Two-sided bounds on the ionization energies of H₂NP

H₂NP is planar (yz), with N–P in that order along the twofold axis z. It has N–H = 1.02 Å, N–P = 1.65 Å and ∠HNP = 124°. Ĥ is the Coulomb Hamiltonian of 10 electrons (14 more are frozen) in 9 orbitals: 6a₁² 2b₂² 7a₁² 2b₁² 3b₂² of Hartree–Fock (RHF) in cc-pVDZ, and the 4 virtual combinations closest to the STO-3G space. Its rounded integrals define a finite-basis problem, not the continuum one. Energies are in eV, with totals counted from E(RHF) = −396.298 Eh. The Fock levels are 6a₁ −21.02 (45% on P), 2b₂ −18.77 (58% on N), 7a₁ −13.43 (73% on P), 2b₁ −12.53 (84% on N), 3b₂ −7.36 (96% on P), 3b₁ 4.02 (85% on P), 8a₁ 11.71 (49% on P), 9a₁ 16.52 and 4b₂ 16.64 (58% on H). Percentages are uncertified weights of orbitals on sets of like atoms and, below, of vectors in excitations i → a of the RHF determinant (only the largest are listed).

ψ is the lowest of 1408 ¹A₁ states (in C₂v). Bound the vertical ionization energies I₁ ≤ I₂ ≤ …, counted within each symmetry, to ²B₂, ²B₁ and ²A₁ states of H₂NP⁺ in the same orbitals, with trial spaces of up to n + 1 holes and n particles (1h, 2h1p, …) and sharp floors under higher levels. Bounds are rounded outwards. Widths are taken from the printed bounds; other table entries, intermediate steps and diagnostics use unrounded values.

As exceptions, the intervals for I + ε and comparisons between bounds come from the printed numbers. In the tables, the Ritz value θ₁ is an upper bound, and so is rounded up.

A converged Temple bound fixes ψ's energy at −1.8901. Counted from there, Ritz values θ_j are upper bounds on I_j. Let W be the Gram matrix of their residuals, with W₁₁ = σ₁². Let β_m be level m + 1, rounded down after an untimed diagonalization and proved by a Cholesky factorization, so that I_(m+1) ≥ β_m. If θ_m < β_m, the eigenvalues of the m×m matrix θ_j δ_jk − W_jk/√((β_m − θ_j)(β_m − θ_k)) are lower bounds on I₁ to I_m (Lehmann; Temple for m = 1).

²B₂ has 2252 states, beginning with 88% 3b₂ hole, 93% 2b₁ 3b₂ → 3b₁, 81% 2b₁ 3b₂ → 3b₁ and 88% 2b₂ hole, and β₁ = 12.26, β₂ = 14.55 and β₃ = 17.97. The bare 3b₂ hole has θ = 7.361 + 1.890, and 12% of its variance is from 2h1p terms; its largest part is 14% 2b₂² 3b₂ → 4b₂². At 4h3p, θ₁ = 6.760, θ₂ = 12.319, W₁₁ = 5.171, W₂₂ = 4.211 and |W₁₂| = 0.6165. Temple gives I₁ ≥ 6.760 − 5.171/(12.26 − 6.760) ≈ 5.81. For m = 2 the diagonal is 6.760 − 5.171/7.790 = 6.10 and 12.319 − 4.211/2.231 = 10.43, and the coupling 0.6165/√(7.790×2.231) = 0.148, so I₁ ≥ 6.09 and I₂ ≥ 10.43.
space | size | ms | θ₁ | σ₁ | I₁ ≥ (m = 1) | I₁ ≥ (m = 2) | I₁ ≥ (m = 3) | I₂ without β₁
1h | 2 | 7 | 9.26 | 9.44 | −20.38 | – | – | ≤ 20.67
2h1p | 31 | 8 | 8.69 | 9.23 | −15.16 | −160 | −59.80 | [−5.79, 14.10]
3h2p | 215 | 7 | 6.83 | 2.90 | 5.27 | −12.42 | 1.79 | [5.79, 13.06]
4h3p | 744 | 36 | 6.77 | 2.27 | 5.81 | 6.09 | 6.24 | [11.56, 12.32]
5h4p | 1508 | 270 | 6.697 | 0.465 | 6.657 | 6.669 | 6.677 | [12.15, 12.28]
6h5p | 2037 | 660 | 6.6951 | 0.246 | 6.6842 | 6.6873 | 6.6897 | [12.2596, 12.2649]
At 6h5p, m = 3 is 2.0 times as tight as Temple. At 3h2p, m = 2 is 12 times looser than Temple.

²B₁ has 2168 states, beginning with 92% 3b₂² → 3b₁, 90% 2b₁ hole, 86% 2b₁ 3b₂² → 3b₁² and 89% 2b₂ 3b₂ → 3b₁, and β₁ = 11.53, β₂ = 15.92 and β₃ = 18.77. The bare 2b₁ hole has θ = 12.532 + 1.890, and 43% of its variance is from 2h1p terms; its largest part is 16% 2b₂ 2b₁ → 4b₂. At 4h3p, Temple gives I₁ ≥ 9.380 − 1.826²/(11.53 − 9.380) ≈ 7.82.
space | size | ms | θ₁ | σ₁ | I₁ ≥ (m = 1) | I₁ ≥ (m = 2) | I₁ ≥ (m = 3) | I₂ without β₁
1h | 1 | 3 | 14.43 | 10.8 | – | – | – | –
2h1p | 22 | 8 | 11.01 | 8.25 | −120 | −2.96 | – | [−1.28, 12.66]
3h2p | 190 | 8 | 10.52 | 7.55 | −45.79 | −0.19 | −20.92 | [9.22, 11.69]
4h3p | 711 | 34 | 9.38 | 1.83 | 7.82 | 8.86 | 0.63 | [11.15, 11.56]
5h4p | 1457 | 240 | 9.36 | 1.37 | 8.49 | 9.06 | 9.14 | [11.507, 11.533]
6h5p | 1978 | 560 | 9.3327 | 0.179 | 9.3181 | 9.3278 | 9.3292 | [11.5292, 11.5313]
At 6h5p, m = 3 is 4.2 times as tight as Temple. At 4h3p, m = 3 is 5.6 times looser than Temple.

²A₁ has 2256 states, beginning with 89% 7a₁ hole, 69% 3b₂² → 8a₁, 83% 7a₁ 3b₂² → 3b₁² and 50% 7a₁ 2b₁ → 3b₁, and β₁ = 16.33, β₂ = 17.83 and β₃ = 18.34. The bare 7a₁ hole has θ = 13.433 + 1.890, and 29% of its variance is from 2h1p terms; its largest part is 14% 2b₂² 7a₁ → 4b₂². At 3h2p, Temple gives I₁ ≥ 12.959 − 2.728²/(16.33 − 12.959) ≈ 10.75.
space | size | ms | θ₁ | σ₁ | I₁ ≥ (m = 1) | I₁ ≥ (m = 2) | I₁ ≥ (m = 3)
1h | 2 | 7 | 15.33 | 9.34 | −71.39 | – | –
2h1p | 32 | 7 | 14.34 | 7.86 | −16.54 | – | –
3h2p | 214 | 8 | 12.96 | 2.73 | 10.75 | – | –
4h3p | 748 | 38 | 12.89 | 1.80 | 11.94 | 8.32 | −208
5h4p | 1508 | 270 | 12.845 | 0.380 | 12.802 | 12.810 | 12.811
6h5p | 2042 | 730 | 12.8429 | 0.164 | 12.8351 | 12.8374 | 12.8378
At 6h5p, m = 3 is 1.5 times as tight as Temple. At 4h3p, m = 3 is 230 times looser than Temple.

The best bounds, including those from β, compare with Koopmans' theorem (ε is the Fock level, as rounded) as follows, for the distinct tabulated levels enclosed to within 2 eV:
state | largest part | I | width/I | Koopmans' −ε | I + ε
1 ²B₂ | 88% 3b₂ hole | [6.6897, 6.6951] | 0.081% | 7.36 | [−0.6703, −0.6649]
1 ²B₁ | 92% 3b₂² → 3b₁ | [9.3292, 9.3327] | 0.038% | – | –
2 ²B₁ | 90% 2b₁ hole | [11.53, 11.5313] | 0.011% | 12.53 | [−1.0000, −0.9987]
2 ²B₂ | 93% 2b₁ 3b₂ → 3b₁ | [12.26, 12.2649] | 0.040% | – | –
1 ²A₁ | 89% 7a₁ hole | [12.8378, 12.8429] | 0.040% | 13.43 | [−0.5922, −0.5871]